Second-order bounds on the occupation of 6π in SiSe

SiSe has a bond of 2.07 Å, with z pointing from Si to Se. Ĥ is the Coulomb Hamiltonian of 10 electrons (38 more are frozen) in 8 orbitals: 10σ² 11σ² 12σ² 5π⁴ of Hartree–Fock (RHF) in cc-pVTZ, and the 3 virtual combinations closest to the STO-3G space. Its rounded integrals define a finite-basis problem, not the continuum one. Energies are in Eh, with totals counted from E(RHF) = −2688.847 Eh. The Fock levels are 10σ −0.897 (79% on Se), 11σ −0.567 (59% on Si), 12σ −0.376 (58% on Si), 5π −0.364 (80% on Se), 6π 0.122 (80% on Si) and 13σ 0.395 (62% on Si). Percentages are uncertified weights of orbitals on atoms and, below, of vectors in excitations i → a of the RHF determinant (only the largest are listed).

ψ is the lowest of 328 ¹A₁ states (in C₂v), and A is the occupation of 6π, the number of electrons in that shell. Operators are projected on these states. Enclose ⟨A⟩ in ψ with a width quadratic in the error of the trial states φ: configuration interaction truncated by excitation rank. A sharp floor under the second level may be used. Bounds are rounded outwards. Widths are taken from the printed bounds; other table entries, intermediate steps and diagnostics use unrounded values.

As exceptions, shares of the width and ratios quoted in the text come from the printed numbers. The bound s on the sine of φ's angle to ψ is rounded up.

The one-electron matrix of A has the rounded eigenvalues 0 (×6), 1 (×2). Filling the unrounded ones from either end with 5 pairs gives A₋ = 0 ≤ A ≤ A₊ = 4. The second ¹A₁ level (90% 5π → 6π), rounded down, is β = 0.158. A verified Cholesky factorization of Ĥ − β plus a rank-one term proves that only ψ lies below it (this step needs the whole matrix, and is not timed below). Let E and a be the means in φ, r = (Ĥ − E)φ, σ = ‖r‖ and f = (A − a)φ. By Temple and Eckart, the sine of φ's angle to ψ is at most s = σ/√(σ² + (β − E)²).

For x ⊥ φ, subtracting [Ĥ, |x⟩⟨φ| − |φ⟩⟨x|] from A leaves ⟨A⟩ unchanged since ψ is an eigenstate (the hypervirial theorem). In φ, the mean becomes a′ = a − 2⟨r, x⟩ and the spread ρ = ‖f − Kx‖, where K is Ĥ − E projected off φ. Splitting ψ along and across φ then puts ⟨A⟩ between a′ ∓ 2sρ + s²(A∓ − a′ ∓ 2σ‖x‖), and solving Kx ≈ f removes the term linear in s.

CISDTQ has E = −0.0571 and σ = 0.02256, so s = 0.02256/√(0.02256² + 0.2151²) ≈ 0.105. It has a = 0.1036, ‖f‖ = 0.4259 and ⟨r, f⟩ = 0. On f, K has mean 0.78441 and root mean square 0.84426, so the best multiple is x = (0.78441/0.84426²) f = 1.10 f, with ρ = 0.4259×√(1 − (0.78441/0.84426)²) ≈ 0.157. With x minimizing ρ among m vectors f, Kf, …:
m | ms | ρ | ‖x‖ | a′ | 2sρ | lower | upper
0 | – | 0.426 | 0 | 0.1036 | 0.0889 | 0.01 | 0.24
1 | 0.3 | 0.157 | 0.469 | 0.1036 | 0.0329 | 0.06 | 0.18
2 | 1 | 0.105 | 0.541 | 0.1048 | 0.0220 | 0.081 | 0.170
4 | 2 | 0.0497 | 0.627 | 0.1045 | 0.0104 | 0.092 | 0.158
8 | 3 | 0.00573 | 0.691 | 0.1046 | 0.00120 | 0.101 | 0.149
16 | 4 | 4.78×10⁻⁵ | 0.693 | 0.1045 | 9.98×10⁻⁶ | 0.103 | 0.148

At m = 8 the bounds are 0.1046 − 0.00120 − 0.0109×(0.105 + 0.031) and 0.1046 + 0.00120 + 0.0109×(3.895 + 0.031). The two terms in ρ are then 5.0% of the width, against 77% at m = 0. The last x is 43% 5π² → 6π², 21% 5π → 6π and 7.1% 11σ 12σ → 6π², and its largest contributions to a′ − a are 0.00030 (12σ² 5π³ → 6π³ 13σ²), 0.00030 (12σ 5π⁴ → 6π⁴ 13σ) and 9.6×10⁻⁵ (11σ 12σ 5π³ → 6π³ 13σ²).

Diagonalization gives 0.1048, from which these errors are counted. Each row uses the first m within 15% of its best width, and the last column divides its width by 0.105, the distance from RHF's 0 to the uncertified true 0.105 (A₋ or A₊ marks a bound no better than that):
φ | dimension | σ | s | error of a | of the last a′ | width at m = 0 | m used | lower | upper | relative width
RHF | 1 | 0.241 | 0.836 | −0.10 | −0.10 | 2.8 | 0 | A₋ | 2.8 | 27
CISD | 44 | 0.0929 | 0.404 | −0.022 | −0.0080 | 1.1 | 4 | 0.02 | 0.80 | 7.4
CISDT | 127 | 0.0524 | 0.239 | −0.0075 | −0.0027 | 0.52 | 8 | 0.08 | 0.34 | 2.5
CISDTQ | 251 | 0.0226 | 0.105 | −0.0013 | −0.00029 | 0.23 | 8 | 0.101 | 0.149 | 0.46
CISDTQ5 | 309 | 0.00499 | 0.0232 | −8.7×10⁻⁵ | −1.3×10⁻⁵ | 0.043 | 16 | 0.1047 | 0.1070 | 0.022

For RHF the commutator gains less than 15%. From CISD to CISDTQ5, s falls 17-fold, the plain width 26-fold and the corrected one 340-fold. The largest changes of occupation from RHF are 11σ −0.024, 12σ −0.028, 5π −0.073, 6π +0.105 and 13σ +0.025 (uncertified).

Changing Si–Se from 2.07 Å, with new orbitals, CISDTQ5 gives:
Si–Se | RHF | range | s | m | ρ | a′ | lower | upper
1.80 Å | 0 | [0, 4] | 0.012 | 16 | 1.4×10⁻⁵ | 0.08027 | 0.08025 | 0.08077
2.40 Å | 0 | [0, 4] | 0.056 | 16 | 0.00013 | 0.145 | 0.144 | 0.158
2.80 Å | 0 | [0, 4] | 0.11 | 16 | 0.00070 | 0.219 | 0.216 | 0.264
3.30 Å | 0 | [0, 4] | 0.086 | 16 | 0.0024 | 0.404 | 0.400 | 0.432

So ⟨A⟩ rises at each step from 1.80 Å to 3.30 Å.